Low levels of the Hellmann pseudopotential, bounded by tangent power laws

In the continuum in three dimensions, H = −½∇² + V(r) in atomic units, with V(r) = −1/r + 0.5e^(−2r)/r. A level (n,ℓ) has n radial nodes and angular momentum ℓ. Bound (0,0), (0,1), (1,0), (0,2), (1,2), (2,1), (1,3) and (3,0), with errors relative to each level's binding energy.

Bounds are rounded outwards (lower ones down, upper ones up). Errors and gaps come from the printed numbers.

Here V′ = 1/r² − 0.5(1 + 2r)e^(−2r)/r² is positive, and V″ = (1 + 2r + 2r²)e^(−2r)/r³ − 2/r³. If V is a convex function of h(r), each tangent c + a h lies below V and bounds every level from below, by min–max. Concavity gives upper bounds. Any contact radius t is valid. The tables round the best t, and give the tangent's a and c, the level in the potential a h, and the bound that results. Errors are measured from the middle of the node count's intervals, in the last table.

For h = −1/r, rV″ + 2V′ = 2e^(−2r) is positive, so V is convex in h. Then a = 1 + (−0.5 − t)e^(−2t) and c = −e^(−2t). The Coulomb levels give E ≥ c − 0.5a²/N², with N = n + ℓ + 1. This is best where t³V′ = t + (−0.5t − t²)e^(−2t) equals N².
level | N | t | a | c | level of a h | lower | error
(0,0) | 1 | 1.19 | 0.8436 | −0.0926 | −0.3558 | −0.449 | 11%
(0,1) | 2 | 4 | 0.99849 | −0.00034 | −0.12462 | −0.1250 | 1.2%
(1,0) | 2 | 4 | 0.9985 | −0.0003 | −0.1246 | −0.125 | 11%
(0,2) | 3 | 9 | 0.9999999 | −2×10⁻⁸ | −0.0555555 | −0.055556 | 0.025%
(1,2) | 4 | 16 | 1.000000 | −1×10⁻¹⁴ | −0.03125000 | −0.0312501 | 0.025%
(2,1) | 4 | 16 | 1.0000 | −1×10⁻¹⁴ | −0.031250 | −0.03126 | 0.69%
(1,3) | 5 | 25 | 1.00000000 | −2×10⁻²² | −0.0200000000 | −0.020000001 | 0.00033%
(3,0) | 4 | 16 | 1.000 | −1×10⁻¹⁴ | −0.03125 | −0.0313 | 5.3%

For h = r², rV″ − V′ = (1.5/r² + 3/r + 2)e^(−2r) − 3/r² is negative, so V is concave in h. Then a = 0.5/t³ − 0.25(1 + 2t)e^(−2t)/t³ and c = (0.75/t + 0.5)e^(−2t) − 1.5/t. The oscillator gives E ≤ c + M√(0.5a), with M = 4n + 2ℓ + 3. This is best where t³V′ = t + (−0.5t − t²)e^(−2t) equals 0.25M².
level | M | t | a | c | level of a h | upper | error
(0,0) | 3 | 2.3 | 0.039938 | −0.64387 | 0.42394 | −0.219 | 46%
(0,1) | 5 | 6.3 | 0.0019996 | −0.23809 | 0.15810 | −0.079 | 36%
(1,0) | 7 | 12.3 | 0.0002687 | −0.1220 | 0.0811 | −0.040 | 65%
(0,2) | 7 | 12.2 | 0.0002754 | −0.12295 | 0.08214 | −0.0408 | 27%
(1,2) | 11 | 30 | 0.00001852 | −0.05000 | 0.03347 | −0.0165 | 47%
(2,1) | 13 | 42 | 6.749×10⁻⁶ | −0.03571 | 0.02388 | −0.0118 | 62%
(1,3) | 13 | 42 | 6.749×10⁻⁶ | −0.03571 | 0.02388 | −0.0118 | 41%
(3,0) | 15 | 56 | 2.847×10⁻⁶ | −0.02679 | 0.01790 | −0.0088 | 70%

For h = −1/√r, rV″ + 3V′/2 = (0.25/r² + 0.5/r + 2)e^(−2r) − 0.5/r² is negative, so V is concave in h. Then a = 2/√t − (1 + 2t)e^(−2t)/√t and c = 1/t + (−0.5/t − 2)e^(−2t). By scaling, E ≤ c + 0.5ε(2a)^(4/3), where ε is a node-count bound for −∇² − 1/√r.
level | ε | t | a | c | level of a h | upper | error
(0,0) | −0.43804 | 1.41 | 1.4926 | 0.5689 | −0.9414 | −0.372 | 7.7%
(0,1) | −0.28661 | 4.5 | 0.94223 | 0.2220 | −0.3336 | −0.111 | 10%
(1,0) | −0.2632 | 5.8 | 0.8304 | 0.1724 | −0.2588 | −0.086 | 24%
(0,2) | −0.2215 | 9.7 | 0.64216 | 0.10309 | −0.15461 | −0.0515 | 7.3%
(1,2) | −0.17681 | 19.1 | 0.45763 | 0.05236 | −0.07856 | −0.0262 | 16%
(2,1) | −0.16941 | 22 | 0.4264 | 0.04545 | −0.06850 | −0.0230 | 26%
(1,3) | −0.15423 | 29 | 0.37139 | 0.03448 | −0.05187 | −0.0173 | 13%
(3,0) | −0.1617 | 25 | 0.4000 | 0.04000 | −0.06004 | −0.0200 | 33%

A validated node count gives the true levels. They are shown with the gap between the best bounds above, the uncertified mean radius, and the local power 1 + rV″/V′ there:
level | E between | envelope gap | ⟨r⟩ | power
(0,0) | −0.4029 and −0.4028 | 19% | 1.83 | −0.82
(0,1) | −0.12356 and −0.12355 | 11% | 5.08 | −1.00
(1,0) | −0.1130 and −0.1129 | 35% | 6.62 | −1.00
(0,2) | −0.0555422 and −0.0555421 | 7.3% | 10.5 | −1.00
(1,2) | −0.03124233 and −0.03124232 | 16% | 21.0 | −1.00
(2,1) | −0.031046 and −0.031045 | 27% | 23.2 | −1.00
(1,3) | −0.01999994 and −0.01999993 | 14% | 31.5 | −1.00
(3,0) | −0.02972 and −0.02971 | 38% | 25.2 | −1.00

Of the seven steps between these levels in order of energy, the envelopes prove (0,0) < (0,1), (1,0) < (0,2) and (0,2) < (1,2). Convexity in −1/r itself (Baumgartner–Grosse–Martin) puts (1,0) above (0,1), (2,1) above (1,2) and (3,0) above (2,1), in fact by 0.011, 0.00020 and 0.0013. Concavity in r² puts (1,0) below (0,2) and (2,1) below (1,3), in fact by 0.057 and 0.011.